Stacking of close-packed layers, with J₁, J₂, J₃, J₄, J₅ and K

An infinite stack of close-packed layers has each layer in position A, B or C, unlike the one below. Let σᵢ = +1 if the step to layer i is A→B, B→C or C→A, and −1 otherwise. The energy is the sum over i of w = −J₁σᵢ₋₁σᵢ − J₂σᵢ₋₂σᵢ − J₃σᵢ₋₃σᵢ − J₄σᵢ₋₄σᵢ − J₅σᵢ₋₅σᵢ − Kσᵢ₋₅σᵢ₋₄σᵢ₋₁σᵢ. Bound the least energy per layer, E₀, over all sequences, for (J₁, J₂, J₃, J₄, J₅, K) = (2, −1, 1, −2, −1, −1), (−1, −2, −1, −1, 1, 1) and (−2, −1, 1, −2, 1, −2).

Call a layer h if its two neighbours have the same position, and c otherwise. Then σ changes sign exactly at the h layers, so the letters fix every term. A sequence is a walk v → v′ on 16 states, the last four symbols, and w(x) is the cost of appending x. For any function u, u(v′) − u(v) telescopes, so E₀ ≥ min [w + u(v′) − u(v)] over all steps. Any cycle's mean cost is an upper bound, and the best u reaches the minimum mean cycle.

For (2, −1, 1, −2, −1, −1), no step is cheaper than appending c to chhh, so E₀ ≥ −2 − 1 − 1 − 2 − 1 + 1 = −6.

v | w(c) | w(h)
cccc | 2 | −2
ccch | −4 | 4
cchc | −2 | 2
cchh | 0 | 0
chcc | −4 | 4
chch | 2 | −2
chhc | 4 | −4
chhh | −6 | 6
hccc | −2 | 2
hcch | −4 | 4
hchc | −2 | 2
hchh | −4 | 4
hhcc | −4 | 4
hhch | −2 | 2
hhhc | 0 | 0
hhhh | −6 | 6

Write the state as abde, with c = +1 and h = −1. A linear program finds the best polynomial u of each degree.
Karp's algorithm finds the cycle (cccch) = 10H, which gives E₀ ≤ −14/5. Gaps are relative to the full range of the energy per layer, from the minimum to the maximum mean cycle, 44/5.
Degree 1, 4 coefficients: u = e − a gives E₀ ≥ −4, a gap of 14%.
Degree 2, 10 coefficients: u = (6b + 7d + 8e + ab − a − 2bd − 4de)/7 gives E₀ ≥ −22/7, a gap of 3.9%.
Degree 3, 14 coefficients: u = (b + 2d + 3e + ab + ae − a − 2de − abe)/2 gives E₀ ≥ −3, a gap of 2.3%.
Degree 4, 15 coefficients: u = (a + 2b + 4d + 7e + 3ab − ad − ae − 4abde)/5 gives E₀ ≥ −14/5. Then no excess Δ = w + u(v′) − u(v) + 14/5 is negative:

v | u | Δ(c) | Δ(h)
cccc | 11/5 | 24/5 | 0
ccch | 7/5 | 0 | 4
cchc | 13/5 | 0 | 0
cchh | −7/5 | 16/5 | 12/5
chcc | 9/5 | 0 | 16/5
chch | −11/5 | 32/5 | 4/5
chhc | −1 | 48/5 | 0
chhh | −9/5 | 0 | 36/5
hccc | 3 | 0 | 16/5
hcch | −9/5 | 16/5 | 36/5
hchc | −3/5 | 16/5 | 16/5
hchh | −11/5 | 0 | 36/5
hhcc | 9/5 | 0 | 16/5
hhch | 1/5 | 0 | 12/5
hhhc | 7/5 | 16/5 | 8/5
hhhh | −17/5 | 8/5 | 44/5

Δ vanishes along ccch → cchc → chcc → hccc → cccc → ccch, which repeats (cccch), the polytype 10H with layers ABCABCBACB, so E₀ = (J₃ + 3J₄ + 5J₅ − 3J₁ − J₂ − K)/5 = −14/5. No other cycle ties. A cheapest fault, …(cccch) ccch (cccch)…, pays 16/5 on hccc → ccch. Now vary J₄ alone. As E₀ is concave, certificates at the crossings and limits (not shown) prove the whole table.

a ground state | E₀ | range
(ccch) = 8H | J₄ | J₄ ≤ −4
(cccch) = 10H | (3J₄ − 8)/5 | −4 ≤ J₄ ≤ −1
(chchh) = 10H | (−12 − J₄)/5 | −1 ≤ J₄ ≤ 3
(c) = 3C | −J₄ | J₄ ≥ 3

For (−1, −2, −1, −1, 1, 1), no step is cheaper than appending h to hccc, so E₀ ≥ −1 − 2 − 1 − 1 − 1 − 1 = −7.

v | w(c) | w(h)
cccc | 3 | −3
ccch | −3 | 3
cchc | 1 | −1
cchh | −1 | 1
chcc | 3 | −3
chch | −3 | 3
chhc | 1 | −1
chhh | −1 | 1
hccc | 7 | −7
hcch | −3 | 3
hchc | 1 | −1
hchh | 3 | −3
hhcc | 3 | −3
hhch | 1 | −1
hhhc | 5 | −5
hhhh | −1 | 1

Karp's algorithm finds the cycle (chhh) = 8H, which gives E₀ ≤ −5/2. Gaps are relative to the full range, 11/2.
Degree 1, 4 coefficients: u = (3a + 3b + d)/2 gives E₀ ≥ −4, a gap of 27%.
Degree 2, 10 coefficients: u = (8a + 9b + 3d − 3ad + 4ae − 17de)/12 gives E₀ ≥ −10/3, a gap of 15%.
Degree 3, 14 coefficients: u = (9ab + 13ae + 17abd − 14b − 24d − 19e − 5ad − 14de)/24 gives E₀ ≥ −5/2. Then no excess Δ = w + u(v′) − u(v) + 5/2 is negative:

v | u | Δ(c) | Δ(h)
cccc | −37/24 | 11/2 | 7/6
ccch | 1/8 | 0 | 16/3
cchc | 5/8 | 1/3 | 0
cchh | −1/24 | 4 | 16/3
chcc | −61/24 | 11/3 | 3/2
chch | −7/8 | 1/6 | 23/3
chhc | 59/24 | 0 | 11/6
chhh | 43/24 | 0 | 7/2
hccc | −35/8 | 37/3 | 0
hcch | −13/24 | 2/3 | 6
hchc | −5/24 | 7/6 | 5/6
hchh | 31/24 | 20/3 | 0
hhcc | −25/24 | 13/6 | 0
hhch | 67/24 | 1/2 | 0
hhhc | 7/24 | 37/6 | 0
hhhh | 43/24 | 0 | 7/2

Δ vanishes along chhh → hhhc → hhch → hchh → chhh, which repeats (chhh), the polytype 8H with layers ABCBCBAB, so E₀ = (J₁ − J₃ + 2J₄ − J₅ − 2K)/2 = −5/2. No other cycle ties. A cheapest fault, …(chhh) hchhh (chhh)…, pays 7/2 on chhh → hhhh. Now vary J₅ alone.

a ground state | E₀ | range
(h) = 2H | J₅ | J₅ ≤ −4
(ccch) = 8H | (J₅ − 4)/2 | −4 ≤ J₅ ≤ 0
(chhh) = 8H | (−4 − J₅)/2 | 0 ≤ J₅ ≤ 12/5
(cchch) = 15R | (−4 − 5J₅)/5 | J₅ ≥ 12/5

For (−2, −1, 1, −2, 1, −2), no step is cheaper than appending h to chhc, so E₀ ≥ −2 − 1 − 1 − 2 + 1 − 2 = −7.

v | w(c) | w(h)
cccc | 5 | −5
ccch | 3 | −3
cchc | 5 | −5
cchh | 3 | −3
chcc | 3 | −3
chch | 5 | −5
chhc | 7 | −7
chhh | 1 | −1
hccc | 3 | −3
hcch | −3 | 3
hchc | −1 | 1
hchh | 1 | −1
hhcc | −3 | 3
hhch | 3 | −3
hhhc | 5 | −5
hhhh | −5 | 5

Karp's algorithm finds the cycle (chh) = 9R, which gives E₀ ≤ −3. Gaps are relative to the full range, 8.
Degree 1, 4 coefficients: u = −a gives E₀ ≥ −5, a gap of 25%.
Degree 2, 10 coefficients: u = (2ad − 32a − 2d − 4e − 6ab − 6ae − 23bd − be − 13de)/34 gives E₀ ≥ −69/17, a gap of 13%.
Degree 3, 14 coefficients: u = (b + d + abd − 3a − 2ae − 2bd)/4 gives E₀ ≥ −4, a gap of 13%.
Degree 4, 15 coefficients: u = −a − b − d − e − ab − bd − de − abde gives E₀ ≥ −3. Then no excess Δ = w + u(v′) − u(v) + 3 is negative:

v | u | Δ(c) | Δ(h)
cccc | −8 | 8 | 4
ccch | −2 | 8 | 0
cchc | 0 | 8 | 0
cchh | −2 | 8 | 4
chcc | 0 | 4 | 0
chch | 2 | 8 | 0
chhc | 0 | 8 | 0
chhh | 2 | 4 | 0
hccc | −2 | 0 | 0
hcch | 0 | 0 | 4
hchc | 2 | 0 | 4
hchh | 4 | 0 | 0
hhcc | −2 | 0 | 8
hhch | 4 | 4 | 0
hhhc | 2 | 4 | 0
hhhh | 0 | 0 | 8

Δ vanishes along hchh → chhc → hhch → hchh, which repeats (chh), the polytype 9R with layers ABCBCACAB, so E₀ = (J₁ + J₂ − 3J₃ + J₄ + J₅ + K)/3 = −3. Other cycles, such as (chhhh) = 15R, have no excess either. In all, 7 steps on 6 states lie on such cycles. The largest eigenvalue of their adjacency matrix is the root 1.1939 of x⁵ − x² − 1, whose logarithm, 0.177, is the residual entropy per layer. Now vary J₄ alone.

a ground state | E₀ | range
(chhh) = 8H | J₄ | J₄ ≤ −9/2
(chhhh) = 15R | (3J₄ − 9)/5 | −9/2 ≤ J₄ ≤ −2
(chh) = 9R | (J₄ − 7)/3 | −2 ≤ J₄ ≤ −1/2
(cchchhch) = 8H | −5/2 | −1/2 ≤ J₄ ≤ 7/2
(ch) = 4H | 1 − J₄ | J₄ ≥ 7/2